Closed-form bounds for a C₂₄H₁₆ hydrocarbon with five hexagons in the Hubbard model

The molecule is C₂₄H₁₆, with the SMILES C=Cc1ccc2ccc3cccc4cc(-c5ccccc5)c1c2c34. Its 24 carbons, numbered in that order, have one π orbital each, and the 28 bonds are 1–2–…–21, 22–23–24, 3–22, 6–23, 9–24, 13–24, 15–22 and 16–21. The Hamiltonian is H = −t Σ hᵢⱼ + U Σ nᵢ↑nᵢ↓, where hᵢⱼ = Σσ (c†ᵢσ cⱼσ + h.c.) hops along a bond. Here t = 1 and U = 12, so energies are in units of t.

We bracket E₀, the lowest energy of this finite lattice model with 24 π electrons, from the bond graph and its spectrum. Working figures are rounded, while bounds come from interval arithmetic.

Bounds are rounded outwards (lower ones down, upper ones up), and working figures to the nearest. Gaps and percentages come from the printed bounds.

The graph is bipartite, with the 12 atoms 1, 3, 5, 7, 9, 11, 13, 15, 17, 19, 21 and 23 on one sublattice and 12 on the other, so by Lieb's theorem the ground state has spin 0. Its adjacency matrix A has no zero eigenvalues, and the eigenvalues are ±x, where y = x² solves y¹² − 28y¹¹ + 337y¹⁰ − … + 144 = 0. So x = 2.5884, 2.1777, 2.0621, 1.8033, 1.5521, 1.3333, 1.2185, 1 (twice), 0.8164, 0.7638 and 0.3641. Dropping the repulsion gives E₀ ≥ −2Σx ≥ −33.360.

Langer and Mattis's bound splits H − 72 by spin, into two copies of Tσ + 3Σsᵢ(nᵢσ − ½), where Tσ is one spin's hopping and sᵢ = 2nᵢ,−σ − 1 = ±1 is conserved. With s the diagonal matrix of those signs, each is at least −½tr√(A² + 9 − 3(As + sA)). Changing sign on one sublattice reverses only the last term, so by concavity it can be dropped:
E₀ ≥ 72 − tr√(A² + 9) ≈ 72 − 2(3.9623 + 3.7071 + 3.6404 + 3.5003 + 3.3777 + 3.2829 + 3.2380 + 2×3.1623 + 3.1091 + 3.0957 + 3.0220) = −8.5202, and the certified bound is E₀ ≥ −8.521.

Counting closed walks avoids the eigenvalues. From tr A² = 56, Jensen's inequality gives E₀ ≥ 72 − 24√(7/3 + 9) ≥ −8.797. The graph has 28 bonds, 41 two-bond paths, 62 three-bond paths, nine three-armed stars and five 6-cycles, so tr A⁴ = 2×28 + 4×41 = 220 and tr A⁶ = 2×28 + 12×41 + 6×62 + 12×9 + 12×5 = 1088. The Gauss rule with these moments of y = x² has nodes at the roots of 134y² − 862y + 783, 1.0946 and 5.3382, with weights 16.9943 and 7.0057. It can only overestimate √(y + 9), whose fourth derivative is negative, so E₀ ≥ −8.522, which recovers 99.6% of the 0.276 that Jensen lost.

For upper bounds, let the two spins fill the negative levels of −A with opposite staggered potentials ±Δ. At Δ = 5.8, with ω = √(x² + Δ²), each eigenvalue ±x contributes −x²/ω to the hopping energy and Δ/ω to the total staggered moment.

x | eigenvalues | ω | x²/ω | Δ/ω
2.5884 | 2 | 6.3514 | 1.0549 | 0.9132
2.1777 | 2 | 6.1954 | 0.7655 | 0.9362
2.0621 | 2 | 6.1557 | 0.6908 | 0.9422
1.8033 | 2 | 6.0739 | 0.5354 | 0.9549
1.5521 | 2 | 6.0041 | 0.4012 | 0.9660
1.3333 | 2 | 5.9513 | 0.2987 | 0.9746
1.2185 | 2 | 5.9266 | 0.2505 | 0.9786
1.0000 | 4 | 5.8856 | 0.1699 | 0.9855
0.8164 | 2 | 5.8572 | 0.1138 | 0.9902
0.7638 | 2 | 5.8501 | 0.0997 | 0.9914
0.3641 | 2 | 5.8114 | 0.0228 | 0.9980

The hopping energy is −9.1462, and the moment per atom is m = 0.96803. Each atom's double occupancy is (1 − mᵢ²)/4, and uneven moments only lower the total, so this spin-density wave's repulsion is at most 72(1 − m²) ≈ 4.5301, and E₀ ≤ −4.616. A self-consistent unrestricted determinant reaches −4.620, with |n↑ − n↓| = 0.99 (1), 0.97 (2, 4, 5, 7, 8, 10, 11, 12, 14, 17, 18, 19, 20, 21) and 0.96 (3, 6, 9, 13, 15, 16, 22, 23, 24) on the atoms in brackets.

A product of singlets puts the six-electron ground state on the hexagons {3, 4, 5, 6, 22, 23}, {9, 10, 11, 12, 13, 24} and {16, 17, 18, 19, 20, 21} (at most −1.3998 each) and the two-electron one on 1–2, 7–8 and 14–15 (6 − √40 = −0.3246 each). The other seven bonds average to zero, so E₀ ≤ −5.173.

With the product of singlets, −8.521 ≤ E₀ ≤ −5.173, a gap of 65% of that state's binding energy from separate atoms. Redoing the closed-form constructions at other U, with Δ retuned (to 0, the free determinant, for U ≤ 2), gives:

U | E₀ ≥ | ≤ spin-density wave | ≤ product of singlets | gap to the best of these
0.5 | −30.536 | −30.359 | −27.122 | 0.58%
1 | −28.047 | −27.359 | −24.487 | 2.5%
2 | −23.921 | −21.359 | −19.936 | 12%
4 | −18.113 | −12.840 | −13.491 | 34%
8 | −11.754 | −6.834 | −7.560 | 55%
16 | −6.626 | −3.478 | −3.919 | 69%